How low can the lattice energy of rigid-ion Ag₃SeF be, over all crystal structures?

Ions are modelled as classical hard spheres with central point charges: Ag⁺ of radius 1.15 Å, Se²⁻ of radius 2 Å and F⁻ of radius 1.35 Å. Two ions that don't overlap have the energy Z_i Z_j/r, with r in Å, so the unit is e²/(4πε₀ Å), about 14.4 eV. The radii only define a model, which needn't reproduce a real compound. Bound E₀, the infimum of the Ewald energy per formula unit over all periodic arrangements with the composition Ag₃SeF, at any density and with any cell.

Bounds are rounded outwards (lower ones down, upper ones up), and the separate crystals' energies up. Gaps come from the printed bounds, as does the final percentage saved, which is rounded up.

Onsager spreads each charge over its ion's surface. By Newton's theorem no pair energy changes, and the total with the self-energies Z²/(2R) is a nonnegative field energy. So E₀ ≥ −(3/1.15 + 4/2 + 1/1.35)/2 ≈ −(2.6087 + 2 + 0.7407)/2 ≥ −2.675. Shells of like sign may overlap, since that only lowers their repulsion. So the cations' shells can grow by δ if the anions' shrink by δ. The best δ solves 3/(1.15 + δ)² = 4/(2 − δ)² + 1/(1.35 − δ)², and δ = 0.13 gives E₀ ≥ −(3/1.28 + 4/1.87 + 1/1.22)/2 ≈ −(2.3438 + 2.139 + 0.8197)/2 ≥ −2.652.

The contact distances are Ag–Ag 2.3, Ag–Se 3.15, Ag–F 2.5, Se–Se 4, Se–F 3.35, F–F 2.7, and the radius ratios are 0.58 and 0.85. Each structure type (or its antitype) below has its free parameters tuned within a range and is shrunk until ions touch. Only the nearest shells are listed.
type | Se around Ag | F around Ag | touching, to 0.5% | volume (Å³) | E, at most
BaNiO₃ (c/a = 0.8) | 2 at 3.24, 2 at 3.38 | 2 at 2.50, 2 at 4.56 | Ag–F, F–F | 107 | −2.2542
tilted perovskite (c/a = 2.3) | 1 at 3.15, 2 at 3.44 | 2 at 2.50, 2 at 5.17 | Ag–Se, Ag–F | 120 | −2.2341
cubic perovskite | 4 at 3.54, 8 at 6.12 | 2 at 2.50, 8 at 5.59 | Ag–F | 125 | −2.1835
ilmenite (c/a = 2.66) | 2 at 3.15, 1 at 4.26 | 2 at 2.51, 1 at 4.99 | Ag–Se, Ag–F | 134 | −2.1565
The first is P6₃/mmc with a = 6.750 and c/a = 0.8, Se at (1/3, 2/3, 3/4), F at (0, 0, 0), Ag at (0.18, 0.36, 1/4). Separate crystals, Ag₂Se (fluorite type, −1.5996) + AgF (CsCl type, −0.7050), give −2.3046, which is lower.
The BaNiO₃ type lies 0.3978 above the better smearing bound. No shells overlap in it, so all of that is field energy.

More generally, replace each pair energy by a smooth h_ij(r) that is no larger beyond contact. If the matrix of Fourier transforms ĥ_ij(k) is positive semidefinite, the sum of h over all pairs and self-pairs is a sum of squares over k, so E₀ ≥ −[3h_AgAg(0) + h_SeSe(0) + h_FF(0)]/2. A semidefinite program takes h_ij as a Gaussian-smoothed pair energy plus a polynomial in r² times a Gaussian, and interval arithmetic verifies it. Its dual is the relaxed optimum, a set of neighbour shells (uncertified, and counted only above 0.02 neighbours) that no crystal need have. Gaps are relative to the best lattice energy found.
method | Se touching Ag | F touching Ag | h_AgAg(0), h_SeSe(0), h_FF(0) | lower bound | gap | seconds (per Gaussian width)
ionic radii | – | – | 0.8696, 2.0000, 0.7407 | −2.675 | 16% | –
shifted radii | – | – | 0.7813, 2.1390, 0.8197 | −2.652 | 15% | –
degree 3 | 3.58 | 3.58 | 0.681, 2.025, 0.824 | −2.446 | 6.1% | 1.3
degree 7 | 3.56 | 2.59 | 0.6933, 1.9370, 0.7414 | −2.3792 | 3.2% | 2.2
degree 15 | 3.54 | 2.56 | 0.69005, 1.93591, 0.74152 | −2.3738 | 3.0% | 4.4
degree 23 | 3.54 | 2.56 | 0.68993, 1.93594, 0.74138 | −2.3736 | 3.0% | 7.4
So −2.3736 ≤ E₀ ≤ −2.3046.

nearest shells | relaxed optimum | BaNiO₃ type
Ag around Ag | 9.61 at 3.37, 14.4 at 5.14 | 2 at 3.11, 4 at 3.42
Se around Ag | 3.54 at 3.15, 9.31 at 5.74 | 2 at 3.24, 2 at 3.38
F around Ag | 2.56 at 2.50, 7.24 at 4.99 | 2 at 2.50, 2 at 4.56
Se around Se | 5.8 at 4.76, 6.69 at 6.39 | 6 at 4.74, 2 at 5.40
F around Se | 7.43 at 3.94, 4.23 at 5.60 | 6 at 4.12, 6 at 5.62
F around F | 2.13 at 3.12, 5.03 at 4.84 | 2 at 2.70, 2 at 5.40
Without the hard cores between like charges, the gap grows by less than a hundredth of itself.

So forming Ag₃SeF from the separate crystals above can save at most 3.0% of their lattice energy.